The order of the low levels of He₄H₂⁸⁺ (line, R = 1.25 bohr)

Two electrons move in the continuum around fixed nuclei: He(1), H(1), He(2), He(3), H(2) and He(4) lie on a line in that order, with spacing R, where R = 1.25. In atomic units Ĥ = h₁ + h₂ + 1/r₁₂, with h = −∇²/2 − 2/r_He(1) − 1/r_H(1) − 2/r_He(2) − 2/r_He(3) − 1/r_H(2) − 2/r_He(4). Energies omit the nuclear repulsion, 4·2/1.25 + 4/1.25 + 2·2/2.5 + 2·4/2.5 + 1/3.75 + 2·4/3.75 + 2·2/5 + 4/6.25 = 18.24. The point group is D∞h, of whose rotations about the z axis only multiples of 45° are used to sort the states. Levels are numbered 1¹Σg⁺, 2¹Σg⁺, … in each sector. How much of their order can be proved?

Bounds are rounded outwards (lower ones down, upper ones up). Gaps come from the printed numbers.

The states of h below −2.56 are counted by the eigenvalues above 1 of its Birman–Schwinger kernel. Expanding that in 1710 Sturmians, with a bound on the rest, shows that eigenvalue number 17 is at most 0.984, so there are only 16: 4×σg + 4×σu + 2×πu + πg + δg. Gaussian orbitals |i⟩ approximate those, and πu + σu + σg more allow for correlation. Bounds on their residuals prove h ≥ Σ eᵢ|i⟩⟨i| − 2.56(1 − P), where P projects on all 20. These are the main ones used below, with their radius about the centre of charge, their mean inverse distance from each kind of centre (which shows where they sit) and their e:

orbital | √⟨r²⟩ | ⟨1/r_He(1)⟩ | ⟨1/r_H(1)⟩ | ⟨1/r_He(2)⟩ | e
1σg | 0.921 | 0.33 | 0.59 | 1.51 | −6.443
1σu | 1.41 | 0.39 | 0.72 | 1.26 | −5.514
2σg | 2.75 | 0.90 | 0.70 | 0.45 | −4.893
2σu | 2.81 | 0.96 | 0.59 | 0.56 | −4.748
3σg | 2.4 | 0.70 | 0.73 | 0.62 | −3.851
1πu | 1.6 | 0.32 | 0.49 | 0.76 | −3.826

Without repulsion a configuration has its bare energy, the sum of its e. A state with an electron outside P is only known to lie above −6.443 − 2.56 = −9.003, a ceiling on every bound from these orbitals. Bazley's projection restores part of the repulsion: by Cauchy–Schwarz, 1/r₁₂ is at least the operator that is (Q r₁₂ Q)⁻¹ on a set Q of configurations and 0 elsewhere, so that replacement lowers every level. Here Q holds all 400 products, and the true Ĥ in the same space gives upper bounds (35 s). Each gap is relative to the level's distance below the one-electron ion at −6.441.

level | leading configuration (uncertified) | its bare energy | lower | upper | gap
1¹Σg⁺ | (1σg)² 94% | −6.443 − 6.443 = −12.886 | −11.942 | −11.853 | 1.6%
1³Σu⁺ | 1σg 1σu 96% | −6.443 − 5.514 = −11.957 | −11.375 | −11.349 | 0.53%
1¹Σu⁺ | 1σg 1σu 57% | −6.443 − 5.514 = −11.957 | −11.100 | −11.045 | 1.2%
1³Σg⁺ | 1σg 2σg 98% | −6.443 − 4.893 = −11.336 | −10.949 | −10.940 | 0.20%
2¹Σg⁺ | 1σg 2σg 94% | −6.443 − 4.893 = −11.336 | −10.921 | −10.896 | 0.56%
2³Σu⁺ | 1σg 2σu 95% | −6.443 − 4.748 = −11.191 | −10.783 | −10.762 | 0.49%
2¹Σu⁺ | 1σg 2σu 52% | −6.443 − 4.748 = −11.191 | −10.629 | −10.492 | 3.4%
3¹Σg⁺ | (1σu)² 79% | −5.514 − 5.514 = −11.028 | −10.338 | −10.267 | 1.9%
3³Σu⁺ | 1σu 2σg 96% | −5.514 − 4.893 = −10.407 | −10.032 | −10.017 | 0.42%
3¹Σu⁺ | 1σu 2σg 90% | −5.514 − 4.893 = −10.407 | −9.935 | −9.912 | 0.66%
2³Σg⁺ | 1σu 2σu 97% | −5.514 − 4.748 = −10.262 | −9.877 | −9.860 | 0.50%
3³Σg⁺ | 1σg 3σg 97% | −6.443 − 3.851 = −10.294 | −9.824 | −9.771 | 1.6%
4¹Σg⁺ | 1σu 2σu 58% | −5.514 − 4.748 = −10.262 | −9.786 | −9.714 | 2.2%
5¹Σg⁺ | 1σg 3σg 75% | −6.443 − 3.851 = −10.294 | −9.740 | −9.590 | 4.8%
1³Πu | 1σg 1πu 97% | −6.443 − 3.826 = −10.269 | −9.668 | −9.639 | 0.91%
1¹Πu | 1σg 1πu 93% | −6.443 − 3.826 = −10.269 | −9.585 | −9.531 | 1.7%

The same calculation puts every other level at −9.407 or above, so exactly 8·1 + 1·2 + 6·3 + 1·6 = 34 states lie lower, counting each level's spin and spatial degeneracy. The proved order is 1¹Σg⁺ < 1³Σu⁺ < 1¹Σu⁺ < 1³Σg⁺ < 2¹Σg⁺ < 2³Σu⁺ < 2¹Σu⁺ < 3¹Σg⁺ < 3³Σu⁺ < 3¹Σu⁺ < 2³Σg⁺ < {3³Σg⁺, 4¹Σg⁺, 5¹Σg⁺, 1³Πu} < 1¹Πu, with chains of overlapping enclosures in braces. Within braces, 3³Σg⁺ lies below 5¹Σg⁺ and 1³Πu; 4¹Σg⁺ lies below 1³Πu. Repulsion puts 2³Σg⁺ below 5¹Σg⁺, although 1σu 2σu starts 0.032 above 1σg 3σg.

Separate Temple–Lehmann bounds with correlated Gaussians, listed only where they beat Bazley's and at least halve the gap, narrow 1¹Σg⁺ to [−11.8673185, −11.8672324], 1³Σu⁺ to [−11.352340, −11.352035], 1¹Σu⁺ to [−11.053669, −11.052820] and 2³Σu⁺ to [−10.7678, −10.7648].

Where one configuration makes up at least half of both a triplet and a singlet of the same symmetry, the best of these enclosures test Hund's rule. The means are those of the pure configuration in each spin:

configuration | levels | ⟨r₁₂⟩ | ⟨1/r₁₂⟩ | singlet − triplet | lower level
1σg 1σu | 1³Σu⁺, 1¹Σu⁺ | 1.83, 1.18 | 0.639, 1.22 | [0.298366, 0.299520] | triplet
1σg 2σg | 1³Σg⁺, 2¹Σg⁺ | 2.77, 2.73 | 0.411, 0.464 | [0.019, 0.053] | triplet
1σg 2σu | 2³Σu⁺, 2¹Σu⁺ | 2.80, 2.76 | 0.422, 0.524 | [0.1358, 0.2758] | triplet
1σu 2σg | 3³Σu⁺, 3¹Σu⁺ | 3.13, 2.50 | 0.400, 0.563 | [0.082, 0.120] | triplet
1σu 2σu | 2³Σg⁺, 4¹Σg⁺ | 2.96, 2.76 | 0.402, 0.590 | [0.074, 0.163] | triplet
1σg 3σg | 3³Σg⁺, 5¹Σg⁺ | 2.40, 2.34 | 0.520, 0.644 | [0.031, 0.234] | triplet
1σg 1πu | 1³Πu, 1¹Πu | 1.78, 1.59 | 0.657, 0.815 | [0.054, 0.137] | triplet